Sharing out the kinetic energy in BeH₄⁷⁺ as a piece of the face-centred cubic lattice

Nuclei 1–5, of charges 1, 1, 1, 1, 4, are fixed at (0,0,1), (0,1,0), (1,1,1), (2,1,0) and (2,2,1), in units of 0.5/√2. An electron in ℝ³, at distances r₁, …, r₅ from them, has H = −½Δ − 1/r₁ − 1/r₂ − 1/r₃ − 1/r₄ − 4/r₅ in atomic units. How well do fragments of fewer than 5 nuclei bound its ground energy E from below?

Bounds are rounded outwards (lower ones down, upper ones up). Gaps, and the percentages of them closed, come from the printed bounds.

The point group is C₁, and no two sites are equivalent. The distances are
site | to 1 | to 2 | to 3 | to 4 | to 5
1 | 0 | 0.5 | 0.5 | 0.866 | 1
2 | 0.5 | 0 | 0.5 | 0.707 | 0.866
3 | 0.5 | 0.5 | 0 | 0.5 | 0.5
4 | 0.866 | 0.707 | 0.5 | 0 | 0.5
5 | 1 | 0.866 | 0.5 | 0.5 | 0

If H is an average of Hamiltonians with charges on fewer sites, E is at least the average of their ground energies, since H's ground state is a trial state for each of these fragments. Single atoms do best with charge 8 each and the weights 1/8, 1/8, 1/8, 1/8 and 1/2, which gives E ≥ −32. For more sites, a search with linear programs picks weights, and charges in steps of 0.5. Beyond pairs it skips some sets of sites, favouring the most spread out. Pairs are certified in spheroidal coordinates, larger fragments by Birman–Schwinger.

With nearest-neighbour pairs:
−½Δ − 5/r₁ − 5/r₂ (sites 0.5 apart) ≥ −24.85, weight 1/5
−½Δ − 2.5/r₃ − 5/r₅ (sites 0.5 apart) ≥ −17.74, weight 2/5
−½Δ − 2.5/r₄ − 5/r₅ (sites 0.5 apart) ≥ −17.74, weight 2/5
The charges add up: (1/5)(5) = 1 on {1}; (1/5)(5) = 1 on {2}; (2/5)(2.5) = 1 on {3}; (2/5)(2.5) = 1 on {4}; (2/5)(5) + (2/5)(5) = 4 on {5}. So E ≥ −(1/5)(24.85) − (2/5)(17.74) − (2/5)(17.74) ≥ −19.17.

With all pairs:
−½Δ − 4.5/r₁ − 4.5/r₅ (sites 1 apart) ≥ −15.32, weight 2/9
−½Δ − 4.5/r₂ − 4.5/r₅ (sites 0.866 apart) ≥ −16.32, weight 2/9
−½Δ − 3.5/r₃ − 3.5/r₅ (sites 0.5 apart) ≥ −14.34, weight 10/63
−½Δ − 4/r₃ − 4/r₅ ≥ −17.65, weight 1/9
−½Δ − 3.5/r₄ − 3.5/r₅ (sites 0.5 apart) ≥ −14.34, weight 2/7
The charges add up: (2/9)(4.5) = 1 on {1}; (2/9)(4.5) = 1 on {2}; (10/63)(3.5) + (1/9)(4) = 1 on {3}; (2/7)(3.5) = 1 on {4}; (2/9)(4.5) + (2/9)(4.5) + (10/63)(3.5) + (1/9)(4) + (2/7)(3.5) = 4 on {5}. So E ≥ −(2/9)(15.32) − (2/9)(16.32) − (10/63)(14.34) − (1/9)(17.65) − (2/7)(14.34) ≥ −15.37.

With triples:
−½Δ − 3/r₁ − 2/r₄ − 4/r₅ (sites 0.866, 1, 0.5 apart) ≥ −15.39, weight 1/3
−½Δ − 1/r₂ − 2/r₃ − 4/r₅ (sites 0.5, 0.866, 0.5 apart) ≥ −13.45, weight 1/3
−½Δ − 1.5/r₂ − 2/r₃ − 4/r₅ ≥ −14.13, weight 1/6
−½Δ − 2.5/r₂ − 2/r₄ − 4/r₅ (sites 0.707, 0.866, 0.5 apart) ≥ −15.33, weight 1/6
The charges add up: (1/3)(3) = 1 on {1}; (1/3)(1) + (1/6)(1.5) + (1/6)(2.5) = 1 on {2}; (1/3)(2) + (1/6)(2) = 1 on {3}; (1/3)(2) + (1/6)(2) = 1 on {4}; (1/3)(4) + (1/3)(4) + (1/6)(4) + (1/6)(4) = 4 on {5}. So E ≥ −(1/3)(15.39) − (1/3)(13.45) − (1/6)(14.13) − (1/6)(15.33) ≥ −14.53.

With quadruples:
−½Δ − 0.5/r₁ − 1.5/r₂ − 1.5/r₃ − 4/r₅ (sites 0.5, 0.5, 1, 0.5, 0.866, 0.5 apart) ≥ −13.53, weight 1/6
−½Δ − 1/r₁ − 2.5/r₂ − 1.5/r₄ − 4/r₅ (sites 0.5, 0.866, 1, 0.707, 0.866, 0.5 apart) ≥ −15.32, weight 1/6
−½Δ − 1.5/r₁ − 2/r₂ − 1.5/r₄ − 4/r₅ ≥ −15.20, weight 1/6
−½Δ − 1/r₁ − 1.5/r₃ − 1/r₄ − 4/r₅ (sites 0.5, 0.866, 1, 0.5, 0.5, 0.5 apart) ≥ −14.20, weight 1/2
The charges add up: (1/6)(0.5) + (1/6)(1) + (1/6)(1.5) + (1/2)(1) = 1 on {1}; (1/6)(1.5) + (1/6)(2.5) + (1/6)(2) = 1 on {2}; (1/6)(1.5) + (1/2)(1.5) = 1 on {3}; (1/6)(1.5) + (1/6)(1.5) + (1/2)(1) = 1 on {4}; (1/6)(4) + (1/6)(4) + (1/6)(4) + (1/2)(4) = 4 on {5}. So E ≥ −(1/6)(13.53) − (1/6)(15.32) − (1/6)(15.20) − (1/2)(14.20) ≥ −14.45.

All 5 nuclei together, with 8 Sturmian shells each, give −14.40 ≤ E ≤ −14.27 in 1.8 s. Gaps are measured from −14.27.
fragments | site sets tried | lower | gap/(−E) | previous gap closed | added time
atoms | 5 | −32 | 124% | – | –
nearest-neighbour pairs | 6 | −19.17 | 34% | 72% | 0.7 s
all pairs | 10 | −15.37 | 7.7% | 78% | 0.6 s
triples | 7 | −14.53 | 1.8% | 76% | 14 s
quadruples | 4 | −14.45 | 1.3% | 31% | 34 s
About 15% of the last gap is slack in the fragments' own floors, judging by uncertified energies.

By weight, the chosen pairs are 0.692 apart, against 0.644 over all 10 pairs. Searching again without one pair takes −15.37 to −17.24 for {2,5}, −17.10 for {1,5}, −16.80 for {3,5} and −16.80 for {4,5}. The pair bound lets each fragment choose its own state, with these uncertified moments:
state | ⟨−½Δ⟩ | ⟨1/r⟩ at 1 | ⟨1/r⟩ at 2 | ⟨1/r⟩ at 3 | ⟨1/r⟩ at 4 | ⟨1/r⟩ at 5
{1,5}, charges 4.5, 4.5 | 8.84 | 2.68 | – | – | – | 2.68
{2,5}, charges 4.5, 4.5 | 8.90 | – | 2.80 | – | – | 2.80
{3,5}, charges 3.5, 3.5 | 8.09 | – | – | 3.20 | – | 3.20
{3,5}, charges 4, 4 | 9.63 | – | – | 3.41 | – | 3.41
{4,5}, charges 3.5, 3.5 | 8.09 | – | – | – | 3.20 | 3.20
all 5 | 8.2 | 1.13 | 1.31 | 2.24 | 2.15 | 3.94